The two lowest ¹P° levels of charges −1, −1, +3/2 with masses 1, 1, ∞, by a spectral homotopy

Particles 1, 2 and 3 have charges −1, −1, +3/2 and masses 1, 1, ∞, and move in continuous space. The first two are identical, with spin ½. With ħ = 1,
H = p₁²/2 + p₂²/2 − 1.5/r₁ − 1.5/r₂ + 1/r₁₂,
where r₁ and r₂ are measured from particle 3.
The ¹P° sector has L = 1, odd parity and symmetry in the positions of 1 and 2. Its continuum starts at E∞ = −1.125, the 1s energy of the pair (1, 3). Enclose its lowest levels E₁ ≤ E₂, relative to the binding energies Bₖ = E∞ − Eₖ, taking the bound on E₃ from a homotopy.

Bounds and the final ranges are rounded outwards (lower ends down, upper ends up), but Ritz values along the path to the nearest. Gaps, shortfalls and margins come from the printed numbers, unless stated otherwise.

The start. Dropping 1/r₁₂ leaves the hydrogenic H(0), whose lowest ¹P° levels are at least −1.40625 (1s2p), −1.25000 (1s3p), −1.19532 (1s4p), −1.17000 (1s5p), −1.15625 (1s6p), −1.14796 (1s7p), −1.14258 (1s8p), −1.13889 (1s9p), −1.13625 (1s10p) and −1.13430 (1s11p).

The homotopy. H(t) = H(0) + t × 1/r₁₂ increases with t, so a lower bound on a level holds for all later t. Each step picks a t at which level j is still under the known bound ρ on level j + 1, and bounds level j by Temple's inequality, Eⱼ ≥ ⟨H⟩ − σ²/(ρ − ⟨H⟩), for a function of 170 terms with variance σ². It starts from H(0)'s level 10, and rounds each bound down:
t | known | ⟨H(t)⟩ | σ² | new
0.13 | E₁₀ ≥ −1.1343 | −1.134376 | 6.72e-9 | E₉ ≥ −1.13447
0.25 | E₉ ≥ −1.13447 | −1.134627 | 2.15e-8 | E₈ ≥ −1.13477
0.37 | E₈ ≥ −1.13477 | −1.134947 | 3.94e-8 | E₇ ≥ −1.13517
0.49 | E₇ ≥ −1.13517 | −1.135369 | 5.56e-8 | E₆ ≥ −1.13565
0.61 | E₆ ≥ −1.13565 | −1.135951 | 6.61e-8 | E₅ ≥ −1.13618
0.74 | E₅ ≥ −1.13618 | −1.136497 | 6.49e-8 | E₄ ≥ −1.13671
0.88 | E₄ ≥ −1.13671 | −1.136967 | 5.06e-8 | E₃ ≥ −1.13717
So the index falls from 10 to 3, and that level's Ritz value at t = 1 is −1.13280.

The lowest Ritz values along the path, in the homotopy's space of 170 terms:
t | E₁ | E₂ | E₃ | E₄ | E₅
0 | −1.40625 | −1.25000 | −1.19531 | −1.17000 | −1.15625
0.25 | −1.31833 | −1.21128 | −1.17362 | −1.15614 | −1.14664
0.5 | −1.24834 | −1.18005 | −1.15604 | −1.14489 | −1.13883
0.75 | −1.19466 | −1.15602 | −1.14248 | −1.13620 | −1.13278
1 | −1.15623 | −1.13887 | −1.13280 | −1.12999 | −1.12847

Temple and Lehmann. Take the bound on E₃ as ρ = −1.13717. No level lies between E₂ and ρ, so (H − E₂)(H + 1.13717) ≥ 0. Any ψ with ⟨H⟩ < −1.13717 and variance σ² then gives E₂ ≥ ⟨H⟩ − σ²/(−1.13717 − ⟨H⟩). Temple's bound uses the second Rayleigh–Ritz function, and Lehmann's the function that maximizes the right-hand side, among
ψ = [w₂P(Ω) + w₁P(Ω − 2)] exp(−1.5r₁ − 0.28r₂) + w₂P(Ω − 2) exp(−1.7r₁ − 1.7r₂) + (1 ↔ 2),
where wⱼ = xⱼ + iyⱼ, and each P(n) is any polynomial of degree n in r₁, r₂, r₁₂ (absent for n < 0). For φ = w₂ exp(−1.5r₁ − 0.28r₂), with θᵢ the angle at particle i,
Hφ/φ ≈ −1.1642 − 0.94/r₂ + 1/r₁₂,
[H, r₁₂]φ/φ ≈ −3/r₁₂ + 1.5 cos θ₁ + 0.28 cos θ₂ + w₁/(w₂r₁₂),
so a factor 1 + 0.5r₁₂ cancels φ's pole at r₁₂ = 0. The table gives the Ritz upper bound, that function's variance, the two lower bounds, and the gap from Lehmann to Ritz.
Ω | terms | Ritz | σ² | Temple | Lehmann | gap/B₂ | seconds
1 | 4 | −1.121 | 0.00711 | – | – | – | 0.01
2 | 12 | −1.136 | 5.27e-4 | – | – | – | 0.02
3 | 28 | −1.13836 | 2.06e-4 | −1.32 | −1.156 | 1.3 | 0.05
4 | 55 | −1.13878 | 3.65e-5 | −1.162 | −1.1427 | 0.28 | 0.1
5 | 96 | −1.13885 | 8.18e-6 | −1.1438 | −1.13928 | 0.031 | 0.4
6 | 154 | −1.138865 | 1.03e-6 | −1.13948 | −1.138902 | 0.0027 | 0.8
Up to Ω = 2 the Ritz value exceeds −1.13717, so no lower bound is given. Interval arithmetic certifies −1.138902 ≤ E₂ ≤ −1.138865, and the upper bound gives the scale B₂ ≈ 0.01387.

What mattered for E₂. With the space at Ω = 5 restricted in one way at a time, the unrounded bounds lie this far from the unrounded Ritz value at Ω = 6, in units of B₂:
restriction | terms | Ritz above | Lehmann below
full space | 96 | 7.5e-4 | 0.029
without exp(−1.7r₁ − 1.7r₂) | 76 | 0.0017 | 0.43
no r₁₂ in P | 41 | 0.0082 | 0.92
even powers of r₁₂ in P | 60 | 0.0018 | 0.85
P linear in r₁₂ | 68 | 8.1e-4 | 0.22
P quadratic in r₁₂ | 84 | 7.5e-4 | 0.038
only the factor w₂ | 76 | 7.6e-4 | 0.038
exact cusps for each factor and exponential | 69 | 0.0023 | 0.32

Level 1. The lower bound on E₂, rounded down, now serves as ρ = −1.139, with
ψ = [w₂P(Ω) + w₁P(Ω − 2)] exp(−1.5r₁ − 0.42r₂) + w₂P(Ω − 2) exp(−1.7r₁ − 1.7r₂) + (1 ↔ 2). Its first term has Hφ/φ ≈ −1.2132 − 0.66/r₂ + 1/r₁₂.
Ω | terms | Ritz | σ² | Temple | Lehmann | gap/B₁ | seconds
0 | 1 | −1.138 | 0.0102 | – | – | – | 0.01
1 | 4 | −1.154 | 8.14e-4 | −1.209 | −1.207 | 1.7 | 0.01
2 | 12 | −1.1558 | 4.03e-4 | −1.180 | −1.1655 | 0.31 | 0.02
3 | 28 | −1.15619 | 5.05e-5 | −1.1592 | −1.1577 | 0.048 | 0.04
4 | 55 | −1.15622 | 6.39e-6 | −1.15660 | −1.15634 | 0.0038 | 0.09
5 | 96 | −1.156226849 | 4.85e-7 | −1.156256 | −1.1562344 | 2.4e-4 | 0.3
6 | 154 | −1.156227067 | 4.87e-8 | −1.1562299 | −1.15622769 | 2.0e-5 | 0.8
Up to Ω = 0 the Ritz value exceeds −1.139, so no lower bound is given. So −1.15622769 ≤ E₁ ≤ −1.156227067, and the upper bound gives the scale B₁ ≈ 0.03123.

A certificate of 8 terms:
ψ = (1 + 0.21r₂ + 0.32r₁₂ − 0.063r₁r₂ + 0.062r₁r₁₂ − 0.035r₁₂² + 0.0078r₂³ + 0.0013r₁₂³) w₂ exp(−1.5r₁ − 0.42r₂) + (1 ↔ 2)
has ⟨H⟩ ≈ −1.15545 and σ² ≈ 9.12e-5. Subtracting 9.12e-5/0.01645 gives E₁ ≥ −1.1610, which is 0.15 B₁ short of the upper bound. Refitting without each term in turn, with unrounded coefficients, multiplies the shortfall by 2.3, 1.4, 2.2, 1.8, 1.8, 1.7, 5.7, 1.5.

Uncertified moments of three trial functions for E₁, where a cusp is the mean logarithmic slope of ψ at contact:
function | Ritz, Ω = 2 | Lehmann, Ω = 2 | Ritz, Ω = 6
⟨r₁⟩ = ⟨r₂⟩ | 5.199 | 5.304 | 5.516
⟨r₁₂⟩ | 9.466 | 9.676 | 10.10
⟨1/r₁₂⟩ | 0.1285 | 0.1222 | 0.1238
cusp in r₁ (Kato's value: −1.5) | −1.498 | −1.499 | −1.500

What the starting level buys:
start at t = 0 | steps in t | E₃ ≥ | margin over E₂'s upper bound, in B₂
E₃ ≥ −1.19532 | none | −1.19532 | too low
E₄ ≥ −1.17 | 0.29 | −1.17109 | too low
E₅ ≥ −1.15625 | 0.24, 0.475 | −1.15809 | too low
E₆ ≥ −1.14796 | 0.205, 0.405, 0.605 | −1.15025 | too low
E₇ ≥ −1.14258 | 0.18, 0.35, 0.525, 0.705 | −1.14513 | too low
E₈ ≥ −1.13889 | 0.16, 0.31, 0.46, 0.615, 0.775 | −1.14159 | too low
E₉ ≥ −1.13625 | 0.14, 0.275, 0.41, 0.545, 0.685, 0.835 | −1.13906 | too low
E₁₀ ≥ −1.1343 | 0.13, 0.25, 0.37, 0.49, 0.61, 0.74, 0.88 | −1.13717 | 0.12
For comparison, Bazley's method, which replaces 1/r₁₂ by the inverse of the matrix of r₁₂ on 11 hydrogenic states, gives E₃ ≥ −1.13300, a margin of 0.42 B₂.

What follows. Far out, the outer particle feels −0.5/r, so B = 0.125/ν² defines an effective quantum number ν. The last 2 columns show how far each lower bound falls short of the best upper one, divided by that level's scale.
k | Bₖ | ν | H(0) | Lehmann
1 | 0.031227067 to 0.031227690 | 2.00071 to 2.00074 | 8.0 | 2.0e-5
2 | 0.013865 to 0.013902 | 2.998 to 3.003 | 8.0 | 0.0027